Rydberg blockade on a 21-site patch of the kagome lattice, at detuning Δ = 0

21 atoms sit on a triangular grid of spacing 1 (dots are empty):
 .   1   .   .   .
   .   2   .   .
 3   4   5   6   .
   7   .   8   .
 9  10  11  12  13
   .  14   .  15
 .  16  17  18  19
   .   .  20   .
 .   .   .  21   .
A radius of 2.3 blockades 90 pairs. No such pair may be doubly excited. In units of half the Rabi frequency, H = −Σ σˣᵢ − Δk on the allowed configurations, where k counts excited atoms and Δ = 0. Bound the lowest energy E₀.

Bounds, including those on Hψ/ψ, ⟨k⟩ and the cliques' levels, are rounded outwards (lower ones down, upper ones up). Widths come from the printed bounds.

Keeping the blockade only inside the cliques {1…5}, {6}, {7}, {8,11,12,13,15}, {9,10,14,16}, {17…21} enlarges the space, which can only lower the energy. Each clique is then a superatom whose drive grows as √size, with lowest level −√5 > −2.237, −√4 = −2 and −√1 = −1, so E₀ ≥ −3×2.237 − 2 − 2×1 = −10.711.

Off-diagonal elements are ≤ 0, so E₀ ≥ min Hψ/ψ for any ψ > 0 (Barta). The N(k) configurations with k excitations leave at most F(k) atoms free to be excited. Take ψ = 0.53ᵏ. Then Hψ/ψ (last column) is lowest for an excited set that leaves the most free:
k | N | such a set | its free atoms | F | −k/0.53 − 0.53F ≥
0 | 1 | {} | {1…21} | 21 | −11.13
1 | 21 | {1} | {6…21} | 16 | −10.37
2 | 120 | {1,6} | {7,9,10,14…21} | 11 | −9.61
3 | 207 | {1,6,7} | {15…21} | 7 | −9.38
4 | 101 | {1,6,15,21} | {7,9,10,16} | 4 | −9.67
5 | 12 | {1,6,7,15,16} | {21} | 1 | −9.97
6 | 1 | {1,6,7,15,16,21} | {} | 0 | −11.33
So this ψ gives E₀ ≥ −11.33. From above, ψ = 0.4ᵏ weights the rows by N×0.16ᵏ, mostly k = 0 (12.0%), k = 1 (40.3%), k = 2 (36.8%) and k = 3 (10.2%). The unrounded weights give ⟨k⟩ ≥ 1.475, so E₀ ≤ −(2/0.4)⟨k⟩ ≤ −7.37.

Now let ψ be any function of k. Barta gives E₀ ≥ −9.73 if every ratio r(k) = ψ(k+1)/ψ(k) has F(k)r(k) ≤ 9.73 − k/r(k−1). Rounding each down:
  r(0) = 9.73/21 → 0.463
  r(1) = (9.73 − 1/0.463)/16 → 0.473
  r(2) = (9.73 − 2/0.473)/11 → 0.5
  r(3) = (9.73 − 3/0.5)/7 → 0.532
  r(4) = (9.73 − 4/0.532)/4 → 0.552
  r(5) = (9.73 − 5/0.552)/1 → 0.672
and finally 9.73 − 6/0.672 ≈ 0.80 ≥ 0. This is a tridiagonal eigenproblem with squared off-diagonals (k+1)F(k) = 21, 32, 33, 28, 20, 6. Rayleigh's upper bound replaces F(k) by its mean (k+1)N(k+1)/N(k), giving 21, 2²×120/21 ≈ 22.9, 3²×207/120 ≈ 15.5, 4²×101/207 ≈ 7.81, 5²×12/101 ≈ 2.97, 6²×1/12 ≈ 3.00.

Or each excited atom brings its own factor:
atoms | neighbours | factor | true occupation ≈
1, 21 | 1: {2,3,4,5} | 0.67 | 0.25
2, 20 | 2: {1,3…8} | 0.44 | 0.06
3, 19 | 3: {1,2,4,5,7,9,10} | 0.39 | 0.06
6, 16 | 6: {2,4,5,8,11,12,13} | 0.64 | 0.16
9, 13 | 9: {3,4,7,10,11,14,16} | 0.54 | 0.10
7, 15 | 7: {2,3,4,5,8,9,10,11,14} | 0.6 | 0.11
4, 18 | 4: {1,2,3,5…11} | 0.3 | 0.03
5, 17 | 5: {1,2,3,4,6,7,8,10,11,12} | 0.35 | 0.03
8, 14 | 8: {2,4,5,6,7,10…15} | 0.36 | 0.04
10, 12 | 10: {3,4,5,7,8,9,11,12,14,16,17} | 0.33 | 0.05
11 | 11: {4…10,12…18} | 0.23 | 0.01
Of the 463 configurations, none is worse than the first of these three:
  {3,11,19} excited, none free: −2/0.39 − 1/0.23 ≥ −9.477
  none excited, all free: −2×0.67 − 2×0.44 − 2×0.39 − 2×0.3 − 2×0.35 − 2×0.64 − 2×0.6 − 2×0.36 − 2×0.54 − 2×0.33 − 0.23 ≥ −9.470
  {3,6,14,19} excited, none free: −2/0.39 − 1/0.64 − 1/0.36 ≥ −9.469
So E₀ ≥ −9.477, against −11.33 with one factor.

Barta's and Rayleigh's bounds, each optimized separately, with parameters counted after symmetry and widths relative to the 7.7033 that driving provably gains:
  ψ(k), from the two tridiagonal eigenvalues (6 parameters): [−9.7248, −7.4276], 30%
  a factor per excited atom (11 parameters): [−9.4564, −7.6554], 23%
  × a function of k (16 parameters): [−8.4387, −7.6738], 9.9%
  × a factor per free atom (26 parameters): [−7.8809, −7.7007], 2.3%
  × pair factors at distance 2 in the blockade graph (68 parameters, 0.1 s): [−7.7681, −7.7024], 0.85%
  eigenvector (all 463 configurations): [−7.7034, −7.7033]

Elsewhere ψ(k) gives [−4.21, −3.74] at Δ = −4, [−16.24, −13.23] at Δ = 2 and [−120.31, −120.14] at Δ = 20. For large Δ the ends approach −6Δ − 6/Δ and −6Δ − 3.00/Δ.